Weighted cluster bounds for the Hubbard model on the checkerboard lattice at n = 1

Spin-½ electrons move on an infinite two-dimensional lattice with sites A and B in each cell. Each cell's bonds, with the far end's cell offset in brackets, are of two types:
  α (sides): A–B, A–B(1,0), B–A(0,1), A–B(1,−1)
  β (diagonals): A–A(1,0), B–B(0,1)
Each site has six bonds.

  H = −Σ_bonds t T_ij + Σ_sites U d_i,

with T_ij = Σ_σ (c†_iσ c_jσ + h.c.), n_i = n_i↑ + n_i↓ and d_i = n_i↑ n_i↓. Here t = 1 and U = 4. There is n = 1 electron per site, and e is the ground-state energy per site. How well do clusters of 2 to 8 sites, and stars, bound e from below?

Bounds are rounded outwards (lower ones down, upper ones up), and levels are rounded down unless marked “about”. Unless stated otherwise, gaps and percentages come from the printed numbers.

Single bonds. Sharing each site's terms equally among its bonds writes H as a sum of two-site operators h.
  α, 4 per cell: h = −T_12 + (2/3)(d_1 + d_2). Its covalent and even ionic singlets form [[0, −2], [−2, 2/3]]. With N = 0 to 4 electrons the lowest levels are 0, −1, 1/3 − (1/3)√37 ≥ −1.6943, −1/3 and 4/3.
  β, 2 per cell: the same h as α.
The minima add, so e ≥ [4 × (−1.6943) + 2 × (−1.6943)]/2 = −5.0829.

Stars. Give each site its own terms, with μ = 2, and half of each of its bonds. Its neighbours then enter through a single orbital 2, with hopping ½√(Σt²).
  Σt² = 6 × 1², so h = −√1.5 T_12 + 4 d_1 − 2 n_1, with lowest levels 0, −1 − 0.5√10 ≥ −2.5812, −1 − √7 ≥ −3.6458, −1 − 0.5√10 ≥ −2.5812 and 0 for N = 0 to 4.
So e ≥ [2 × (−3.6458) + 2 × 2]/2 = −1.6458.

Upper bounds come from trial states. Uncorrelated sites, filled at random so as to minimize just the on-site terms, have energy 0. A Hartree–Fock state in a doubled cell (local spins up to 0.20, hardly any net spin, densities that differ by up to 0.10 on equivalent sites) gives e ≤ −1.0063. Separate strips holding 7/9 of the bonds, in matrix-product states of bond dimension 50, give e ≤ −0.8889. A gap is the distance from a lower bound to −1.0063, relative to the energy 1.0063 gained over the uncorrelated sites.

Anderson's clusters. Averaging a ground state over the lattice's symmetries keeps its energy and gives equivalent terms equal means. All sites are equivalent. So if a cluster operator h has the same total coefficient, for each type of term, as one cell of H − μ Σ n_i, then 2e − 2μ = ⟨h⟩, which is at least the lowest level λ of h over all sectors of particle number and Sᶻ. Each bound has its own best μ, and a cluster's means refer to a mixture of the lowest states of h with the right density. The table gives the lower bound on e when each total is shared equally, and when the shares are optimized. Sites are named by position, so B10 is site B of cell (1,0).
row | sites | shape | bonds | largest sector | equal weights | optimized | gap | seconds
(a) | A01 B10 A11 | triangle | 2α 1β | 9 | −2.2175 | −2.2175 | 120% | <0.1
(b) | A01 B10 A11 B11 | complete graph | 4α 2β | 36 | −1.4143 | −1.4143 | 41% | <0.1
(c) | A01 B01 B10 A11 B11 | four triangles, one dangling site | 5α 2β | 100 | −1.8128 | −1.4070 | 40% | 0.2
(d) | A01 B01 A02 B10 A11 B11 | four triangles, 4-ring | 7α 2β | 400 | −2.0652 | −1.4020 | 39% | 0.4
(e) | A01 A02 B10 A11 B11 A12 | five triangles | 6α 3β | 400 | −1.6516 | −1.3990 | 39% | 0.5
(f) | A01 A02 B10 A11 B11 A12 B12 | eight triangles | 8α 4β | 1225 | −1.3620 | −1.2990 | 29% | 2
(g) | A01 B01 A02 B10 A11 B11 A12 B12 | eight triangles, 4-ring | 10α 4β | 4900 | −1.6084 | −1.2974 | 29% | 13
With equal weights (c), (d), (e) and (g) each lose to some smaller cluster. Optimized, (f) with 7 sites beats every equal-weight row.

Number the sites as listed, from 1. Row (c) has bonds α 12 13 15 34 45, β 14 35. Its optimized weights, at μ = 3.49, round to
  h = −0.09 T_12 − 1.99(T_13 + T_15)/2 − 1.92(T_34 + T_45)/2 − 1.11 T_14 − 0.89 T_35 + 2.75 d_1 + 3.14(d_3 + d_5)/2 + 2.11 d_4 − 2.15 n_1 − 2.97(n_3 + n_5)/2 − 1.86 n_4.
With 0, 1, 2, … electrons the lowest levels are about 0.00, −4.74, −9.02, −9.41, −9.791, −9.794, −9.794, −9.69, −8.71, −7.56, −5.96. The proved minimum gives e ≥ [−9.7945 + 3.49 × 2]/2 ≥ −1.4073. A separate certificate, not shown, has less rounded coefficients, and its own minimum over all particle numbers gives −1.4070.

Row (d) has bonds α 12 14 16 23 36 45 56, β 15 46. Its optimized weights, at μ = 3.4, round to
  h = −0.15(T_12 + T_36)/2 − 1.92(T_14 + T_56)/2 − 0.99 T_16 − 0.94 T_45 − 2(T_15 + T_46)/2 + 4.51(d_1 + d_6)/2 + 3.49(d_4 + d_5)/2 − 3.64(n_1 + n_6)/2 − 3.16(n_4 + n_5)/2.
The levels are about 0.00, −4.63, −8.84, −9.23, −9.600, −9.603, −9.606, −9.607, −9.603, −9.43, −8.33, −7.03, −5.60. The proved minimum gives e ≥ [−9.6067 + 3.4 × 2]/2 ≥ −1.4034. A separate certificate with less rounded coefficients gives −1.4020.

Row (e) has bonds α 13 15 25 34 45 56, β 14 26 35. Its optimized weights, at μ = 3.2, round to
  h = −1.85(T_13 + T_34)/2 − 1.94(T_15 + T_45)/2 − 0.21(T_25 + T_56)/2 − 0.86 T_14 − 0.01 T_26 − 1.13 T_35 + 2.87(d_1 + d_4)/2 + 0.03(d_2 + d_6)/2 + 2.04 d_3 + 3.06 d_5 − 2.56(n_1 + n_4)/2 − 0.03(n_2 + n_6)/2 − 1.66 n_3 − 2.15 n_5.
The levels are about 0.00, −4.55, −8.62, −8.93, −9.162, −9.193, −9.198, −9.194, −9.184, −8.91, −7.89, −6.68, −4.80. The proved minimum gives e ≥ [−9.1982 + 3.2 × 2]/2 = −1.3991. A separate certificate with less rounded coefficients gives −1.3990.

Row (f) has bonds α 13 15 25 27 34 45 56 67, β 14 26 35 57. In its certificate, at μ = 3.19, h is the sum over rows of the coefficient times the average of the operators.
operators | equal share | mean at equal shares (uncertified) | optimized coefficient, rounded
T_ij on α bonds, total −4:
  T_13, T_27, T_34, T_67 | 1/2 | 0.58 | −1.75
  T_15, T_25, T_45, T_56 | 1/2 | 0.75 | −2.25
T_ij on β bonds, total −2:
  T_14, T_26 | 1/2 | 0.53 | −0.88
  T_35, T_57 | 1/2 | 0.76 | −1.12
d_i, total 8:
  d_1, d_2, d_4, d_6 | 4/7 | 0.16 | 2.81
  d_3, d_7 | 2/7 | 0.16 | 1.41
  d_5 | 1/7 | 0.10 | 3.78
n_i, total −6.38:
  n_1, n_2, n_4, n_6 | 4/7 | 1.05 | −2.55
  n_3, n_7 | 2/7 | 1.04 | −1.27
  n_5 | 1/7 | 0.73 | −2.56
The levels are about 0.00, −3.51, −6.07, −7.53, −8.88, −8.931, −8.974, −8.980, −8.979, −8.69, −8.19, −7.68, −7.18, −6.67, −4.76. The proved minimum gives e ≥ [−8.9800 + 3.19 × 2]/2 = −1.3000. A separate certificate with less rounded coefficients gives −1.2990. Equal weights let ⟨n_1⟩ exceed ⟨n_5⟩ by 0.32, and the optimum brings both to about 1.00.

Reweighting (f) gains 0.0630, or 18% of its gap at equal weights. By the unrounded bounds of separate runs, reweighting only n_i gives 40% of that gain, only T_ij gives 23% and only d_i gives 14%. Reweighting all but n_i gives 25%, all but T_ij gives 61% and all but d_i gives 42%.

The gap 0.2927 of (f) splits among the terms of H by the difference of their uncertified means:
term | coefficient per site | mean in the bound | in the best trial state | part of the gap
T_ij on α bonds | −2 | 0.62007 | 0.70904 | −0.1779
T_ij on β bonds | −1 | 0.62005 | 0.54566 | 0.0744
d_i | 4 | 0.14031 | 0.23936 | 0.3962

Result: −1.2974 ≤ e ≤ −1.0063, a gap of 29%. The lower bound comes from row (g), by a separate certificate that is not shown.